Confining the equilibrium size of ¹Ag in two electrons on four charges 3/4 (trans chain)

Two electrons move in the continuum around fixed point charges: X(1), X(2), X(3) and X(4) form a chain with bonds R, bond angles of 120° and a dihedral angle of 180°. In atomic units Ĥ = h₁ + h₂ + 1/r₁₂ + C/R, with h = −∇²/2 − (3/4)/r_X(1) − (3/4)/r_X(2) − (3/4)/r_X(3) − (3/4)/r_X(4). Here C/R is the centres' exact repulsion, so C is 3·(9/16)/1 + 2·(9/16)/1.732 + (9/16)/2.646 ≈ 2.550. The point group is C2h, with X(1) at (1.00, 0.87, 0)R, X(2) at (0.50, 0, 0)R, X(3) at (−0.50, 0, 0)R and X(4) at (−1.00, −0.87, 0)R. E(R) is the lowest level in ¹Ag (totally symmetric). Where is its minimum, with the shape held fixed?

Bounds are rounded outwards (lower ones down, upper ones up), C is rounded down in the bound for small R, and each chord's constant term comes from its rounded slope. Gaps and percentages come from the printed numbers, and the gaps are rounded up.

At each size, h is replaced by certified lower bounds on its levels, and 1/r₁₂ by the smaller (Q r₁₂ Q)⁻¹ on a set Q of orbital pairs. That is Bazley's lower bound on E, and it also gives a ρ below the next level. A normalized ψ of K correlated Gaussians gives the upper bound λ, with residual r = (Ĥ − λ)ψ. For a shift c that makes Ĥ + c positive, (Ĥ − E)(Ĥ − ρ)/(Ĥ + c) ≥ 0. This weighted form of Temple's inequality puts E within the gap μ(ρ + c)/(ρ − λ) of λ, for a certified μ ≥ ⟨r|(Ĥ + c)⁻¹|r⟩, rounded up far enough to cover the rounding of λ. An uncertified scan with a small basis locates the well and guides the choice of sizes. At R = 1.75, where ρ = −0.370 and c = 2.664:

K | λ | weighted gap
8 | −0.8486 | 0.0121·2.294/0.4786 ≤ 0.0580
16 | −0.8528 | 0.00386·2.294/0.4828 ≤ 0.0184
32 | −0.85428 | 0.000631·2.294/0.48428 ≤ 0.00299
64 | −0.854511 | 8.96×10⁻⁵·2.294/0.484511 ≤ 0.000425
128 | −0.8545425 | 1.06×10⁻⁵·2.294/0.4845425 ≤ 0.0000502
256 | −0.85454591 | 1.28×10⁻⁶·2.294/0.48454591 ≤ 0.00000606

The well's lowest upper bound is U = −0.85454591, at R = 1.75. Other sizes, each with its own c, can do with fewer Gaussians where they lie well above that:

R | Bazley | ρ | K | λ | weighted gap | best lower bound L | seconds
0.7 | −0.2855 | 0.835 | 8 | −0.2478 | 0.0111·4.793/1.0828 ≤ 0.0492 | −0.2855 | 5.8
1.3 | −0.8339 | −0.102 | 32 | −0.81296 | 0.000561·2.837/0.71096 ≤ 0.00224 | −0.81520 | 6.4
1.63 | −0.8679 | −0.312 | 128 | −0.8524492 | 1.08×10⁻⁵·2.404/0.5404492 ≤ 0.0000481 | −0.8524973 | 18
1.72 | −0.8689 | −0.355 | 256 | −0.85440552 | 1.41×10⁻⁶·2.323/0.49940552 ≤ 0.00000656 | −0.85441208 | 65
1.743 | −0.8679 | −0.365 | 256 | −0.85453353 | 1.24×10⁻⁶·2.313/0.48953353 ≤ 0.00000586 | −0.85453939 | 72
1.75 | −0.8691 | −0.370 | 256 | −0.85454591 | 1.28×10⁻⁶·2.294/0.48454591 ≤ 0.00000606 | −0.85455197 | 70
1.764 | −0.8691 | −0.375 | 256 | −0.85453512 | 1.28×10⁻⁶·2.28/0.47953512 ≤ 0.00000609 | −0.85454121 | 64
1.785 | −0.8689 | −0.383 | 256 | −0.85443363 | 1.28×10⁻⁶·2.269/0.47143363 ≤ 0.00000617 | −0.85443980 | 57
1.88 | −0.8652 | −0.417 | 128 | −0.8528429 | 1.49×10⁻⁵·1.937/0.4358429 ≤ 0.0000663 | −0.8529092 | 16
2.3 | −0.8415 | −0.518 | 64 | −0.832289 | 0.000113·1.684/0.314289 ≤ 0.000606 | −0.832895 | 9.5
4 | −0.7237 | −0.597 | 8 | −0.712 | 0.0182·1.476/0.115 ≤ 0.234 | −0.7237 | 5.1
8.5 | −0.6084 | −0.597 | 8 | −0.6012 | 0.00270·1.674/0.0042 ≤ 1.0762 | −0.6084 | 16
18 | −0.5803 | −0.579 | 8 | −0.57998 | 0.000377·1.85/0.00098 ≤ 0.71169 | −0.5803 | 18

Scaling lengths by R turns R²Ĥ into a kinetic energy plus R times a fixed potential, so R²E is concave and lies above its chords. Between sizes a and b, R²(E − U) is therefore at least its own chord less |U|(R − a)(b − R). Give each size with L > U the reach w = R√((L − U)/|U|), rounded down. By Cauchy–Schwarz, E stays above U between two sizes whose reaches add up to more than the step between them:

R | L − U | w | w + next w, against the step
0.7 | 0.56904591 | 0.571 | 0.849 > 0.6
1.3 | 0.03934591 | 0.278 | 0.3578 > 0.33
1.63 | 0.00204861 | 0.0798 | 0.1013 > 0.09
1.72 | 0.00013383 | 0.0215 | 0.02631 > 0.023
1.743 | 0.00000652 | 0.00481 | —
1.75 | −0.00000606 | no reach | —
1.764 | 0.00000470 | 0.00413 | 0.02393 > 0.021
1.785 | 0.00010611 | 0.0198 | 0.102 > 0.095
1.88 | 0.00163671 | 0.0822 | 0.4482 > 0.42
2.3 | 0.02165091 | 0.366 | 1.926 > 1.7
4 | 0.13084591 | 1.56 | 6.12 > 4.5
8.5 | 0.24614591 | 4.56 | 14.66 > 9.5
18 | 0.27424591 | 10.1 | —

For small R, uniting the centres and dropping the electrons' repulsion (1s², charge 3) gives E ≥ −9 + 2.5496/R, which is at least −0.51 up to R = 0.3. Its reach there is 0.19, and 0.761 > 0.4 joins it to R = 0.7. For large R, the lowest level of h is above −0.3888 at R = 18 and never falls on stretching (Lieb and Simon), so from there on E ≥ −0.7776 > U. Over all R, then, E is lowest between R = 1.743 and 1.764 (±0.60%). The chords there, rounded down to R²E ≥ 2.61615181 − 2.99040984R and 2.63381671 − 3.00050407R, keep E above −0.8545520 and −0.8545607, so that minimum is in [−0.8545607, −0.85454591]. The minimum is between 0.29204591 and 0.2920607 below separated centres with one 1s electron on a charge 3/4 and one 1s electron on another charge 3/4 (−9/32 − 9/32 = −0.5625), a depth known to ±0.0025%. Other ways of breaking up, or of changing shape, may lie lower. Bazley's bounds alone first exceed U at R = 1.3 and 2.3, going outwards.